Heat-bath dynamics of the ferromagnetic Ising chain in a field

Each site of an infinite chain has a spin + or −. A configuration's weight has a factor 3 for each pair of equal neighbours and 3/2 for each + spin. At rate 1 each site is redrawn given all the others. Bound the generator's gap Δ in equilibrium.

All bounds are rounded outwards (lower ones down, upper ones up). The percentage width comes from the printed bounds, as does the percentage after “at least”, which is rounded down.

Minus the generator is H = Σhᵢ, with projectors hᵢ = 1 − (conditional average over site i). In each context, with a dot for that site, the odds of +:− are
27:2 in +·+
3:2 in +·− −·+
1:6 in −·−

Path coupling gives Δ ≥ κ if a one-site difference between two copies always heals faster, by κ, than it spreads. It spreads to a neighbour at the difference of that neighbour's two flip rates. The worst contexts, one for each net rate:
context | healing rate | spreading rates at offsets −1,1 | net
++·++ | 1 | 48/145, 48/145 | 49/145
++·+− | 1 | 48/145, 16/35 | 43/203
−+·+− | 1 | 16/35, 16/35 | 3/35
So Δ ≥ 3/35.

H² is H plus anticommutators, and only nearby ones can be negative. They obey {hᵢ,hⱼ} ≥ −c(hᵢ + hⱼ), with c the largest canonical correlation below 1 between the two sites, given the rest. The leading cases, one for each nonzero value:
context | joint weights | c²
+··+ | [[81,6], [6,4]] | 288²/(87·10·87·10) = 2304/21025
+··− | [[27,18], [2,12]] | 288²/(45·14·29·30) = 768/5075
−··− | [[3,2], [2,12]] | 32²/(5·14·5·14) = 256/1225
So c ≤ 16/35: H² ≥ (1 − 2c)H gives Δ ≥ 3/35.

The transfer matrix on +, − is [[9,2], [3,6]]/2. From 2x² − 15x + 24 = 0 its top eigenvalue is (15 + √33)/4, with left vector (1, 0.4574) and right (1, 0.6861). Unrounded, these give P(++) = 0.660, P(+−) = 0.101, P(−+) = 0.101, P(−−) = 0.138.

Upper bounds. A test function Σₓe^(ikx)uₓ gives Δ ≤ f/S, its Dirichlet form over its variance, per site. Below, [w] is 1 where the string w occurs and 0 elsewhere. For u = spin at k = 0, f sums probability × rate × |change|² over one direction of each move that contributes: +(−→+)+ 0.0424 × 27/29 × 4; +(−→+)− 0.0583 × 3/5 × 4; −(−→+)+ 0.0583 × 3/5 × 4; −(−→+)− 0.0799 × 1/7 × 4. S is the Fourier sum of the covariances at all distances, and both come from unrounded values. The best few distinct bounds from each length of string, with k the best multiple of π/2 or π/3 for each u:
u | mean | covariance at distance 0, 1, … | k | S | f | Δ ≤
spin | 0.522 | 0.727, 0.324, 0.145 | 0 | 1.90 | 0.483 | 0.255
[++] | 0.660 | 0.224, 0.137, 0.0611 | 0 | 0.719 | 0.228 | 0.318
[−−] | 0.138 | 0.119, 0.0608, 0.0271 | 0 | 0.3388 | 0.1156 | 0.342
[+++] | 0.573 | 0.245, 0.169, 0.103 | 0 | 0.955 | 0.365 | 0.383
[−−−] | 0.0799 | 0.0735, 0.0399, 0.0204 | 0 | 0.2268 | 0.09913 | 0.438
[++++] | 0.497 | 0.250, 0.184, 0.127, 0.0776 | 0 | 1.15 | 0.507 | 0.441
Optimizing u on 2, 3, 4, 7, 9 sites (2, 4, 8, 64, 256 parameters, 0.5 s) gives Δ ≤ 0.2537, 0.2518, 0.25118, 0.25087, 0.25086 at k = 0.

Lower bounds. Let εₘ be the least nonzero level of m consecutive terms with the worst fixed boundary. Terms more than 1 apart commute, so their products are ≥ 0, and ‖h‖ ≤ 1. Squaring the block and adding its translates, as Knabe did, then gives Δ ≥ (mεₘ − 1)/(m − 1). Gosset and Mozgunov's weights j(m + 1 − j) on the terms give (75/77)(ε₈ − 1/15) at m = 8. A semidefinite program also finds a γ for which H² − γH splits into positive m-term pieces and positive distant products, so Δ ≥ γ.
m | largest matrix | εₘ ≥ | that boundary | Knabe | Gosset–Mozgunov | unknowns in the program | γ | seconds
2 | 4 | 19/35 | −…− | 3/35 | 3/35 | 4 | 0.194 | 0.02
3 | 8 | 0.3883 | −…− | 0.0824 | 0.122 | 24 | 0.224 | 0.02
4 | 16 | 0.3243 | −…− | 0.0990 | 0.147 | 112 | 0.2410 | 0.03
5 | 32 | 0.2942 | −…− | 0.117 | 0.165 | 480 | 0.2473 | 0.1
6 | 64 | 0.2788 | −…− | 0.134 | 0.178 | 1984 | 0.2494 | 2
7 | 128 | 0.2703 | −…− | 0.148 | 0.186 | 8064 | 0.25025 | 78
8 | 256 | 0.2654 | −…− | 0.160 | 0.193 | – | not run | 0.1

So 0.25025 ≤ Δ ≤ 0.25086, a width of 0.24% of the upper bound. The level ε₈ exceeds Δ by at least 5.7%.